Three strictly correlated electrons in a dot of 13 squares

In the continuous plane, the density ρ is constant on unit squares, listed with their lowest corners: A (4,0) 0.15, B (5,0) 0.15, C (2,1) 0.3, D (3,1) 0.2, E (4,1) 0.15, F (5,1) 0.1, G (0,2) 0.5, H (1,2) 0.4, J (2,2) 0.3, K (3,2) 0.2, L (4,2) 0.15, M (2,3) 0.3, P (5,3) 0.1. Pairs at distance d repel with w = 1/d. V is the least mean repulsion of any plan, a joint distribution of the 3 positions with density ρ.

Bounds on V are rounded outwards (lower ones down, upper ones up). Gaps come from the printed numbers.

With ∫rρ = (8.45, 6.55) and ∫r²ρ = 48.10, the mean d² of a pair is at most (48.10 − 114.31/3) ≈ 10.0, which would need a fixed centre of mass. As w is falling and convex in d², V ≥ 0.948.

A plan on cell centres becomes a continuous one, with the same distances, when all particles slide together across their cells. This one gives V ≤ 1.197:
probability | cells | d² | repulsion, rounded
0.1 | AGJ | 20, 8, 4 | 0.224 + 0.354 + 0.500 = 1.078
0.05 | AHK | 13, 5, 4 | 0.277 + 0.447 + 0.500 = 1.224
0.15 | BHK | 20, 8, 4 | 0.224 + 0.354 + 0.500 = 1.078
0.1 | CFM | 9, 4, 13 | 0.333 + 0.500 + 0.277 = 1.110
0.1 | CHL | 2, 5, 9 | 0.707 + 0.447 + 0.333 = 1.487
0.1 | CHP | 2, 13, 17 | 0.707 + 0.277 + 0.243 = 1.227
0.2 | DGM | 10, 5, 5 | 0.316 + 0.447 + 0.447 = 1.210
0.15 | EGJ | 17, 5, 4 | 0.243 + 0.447 + 0.500 = 1.190
0.05 | GJL | 4, 16, 4 | 0.500 + 0.250 + 0.500 = 1.250

For a lower bound, take any plan and round each coordinate up or down at random, independently and without bias, to a mesh of spacing h. That adds a variance of h²/6 on average, so if w″ ≤ κ the repulsion rises by at most κh²/6 for each pair and axis, or κh² in all. Lowering 1/d to (3c² − d²)/(2c³) for d < c makes κ = 2/c³. Whatever the plan, each cell's weight goes equally to its corners, giving node occupations m. So for any potential u on the nodes, the rounded plan costs at least the mesh bound, Σmu + min(repulsion − Σu), minimized over all their configurations. For h = 1 and c = 2.6, with an optimal u rounded:
y = 0, x = 4, 5, 6: m = 0.0375, 0.075, 0.0375; u = 0.157, 0.08, 0
y = 1, x = 2, 3, 4, 5, 6: m = 0.075, 0.125, 0.125, 0.1375, 0.0625; u = 0.376, 0.376, 0.322, 0.175, 0.047
y = 2, x = 0, 1, 2, 3, 4, 5, 6: m = 0.125, 0.225, 0.25, 0.25, 0.175, 0.1, 0.025; u = 0.202, 0.386, 0.498, 0.517, 0.415, 0.231, 0.074
y = 3, x = 0, 1, 2, 3, 4, 5, 6: m = 0.125, 0.225, 0.25, 0.2, 0.0875, 0.0625, 0.025; u = 0.177, 0.368, 0.471, 0.471, 0.379, 0.214, 0.067
y = 4, x = 2, 3, 5, 6: m = 0.075, 0.075, 0.025, 0.025; u = 0.322, 0.279, 0.131, 0.025
Rounded down, Σmu is 1.0318 and the minimum is −0.0022, with particles at (0, 2), (3, 2) and (4, 2).

Finer meshes, with upper bounds from sliding plans across cells of side h (the best of which stands for V in gap/V), give
h | nodes | c | mesh bound | κh², rounded up | V ≥ | V ≤ | gap/V | time
1 | 26 | 2.6 | 1.029 | 0.114 | 0.915 | 1.197 | 25% | 0.03 s
1/2 | 77 | 2.2 | 1.097 | 0.047 | 1.050 | 1.147 | 8.6% | 0.1 s
1/3 | 154 | 2.1 | 1.111 | 0.024 | 1.087 | 1.137 | 4.4% | 0.5 s
1/4 | 257 | 2.1 | 1.113 | 0.014 | 1.099 | 1.134 | 3.1% | 2 s
1/6 | 541 | 2 | 1.1211 | 0.0070 | 1.1141 | 1.1310 | 1.5% | 24 s

Averages over the finest plan (uncertified):
one electron in | the others' centre | nearest neighbour
A, around (4.5, 0.5) | (2.1, 2.6) | 2.8
B, around (5.5, 0.5) | (2.2, 2.4) | 3.0
C, around (2.5, 1.5) | (3.2, 2.7) | 2.0
D, around (3.5, 1.5) | (2.0, 2.8) | 2.2
E, around (4.5, 1.5) | (1.6, 2.6) | 2.5
F, around (5.5, 1.5) | (2.0, 2.4) | 3.0
G, around (0.5, 2.5) | (3.4, 2.1) | 2.2
H, around (1.5, 2.5) | (4.0, 1.9) | 2.0
J, around (2.5, 2.5) | (2.5, 2.0) | 2.1
K, around (3.5, 2.5) | (2.9, 1.5) | 2.0
L, around (4.5, 2.5) | (1.6, 2.3) | 2.3
M, around (2.5, 3.5) | (2.8, 1.7) | 2.1
P, around (5.5, 3.5) | (2.3, 2.1) | 3.3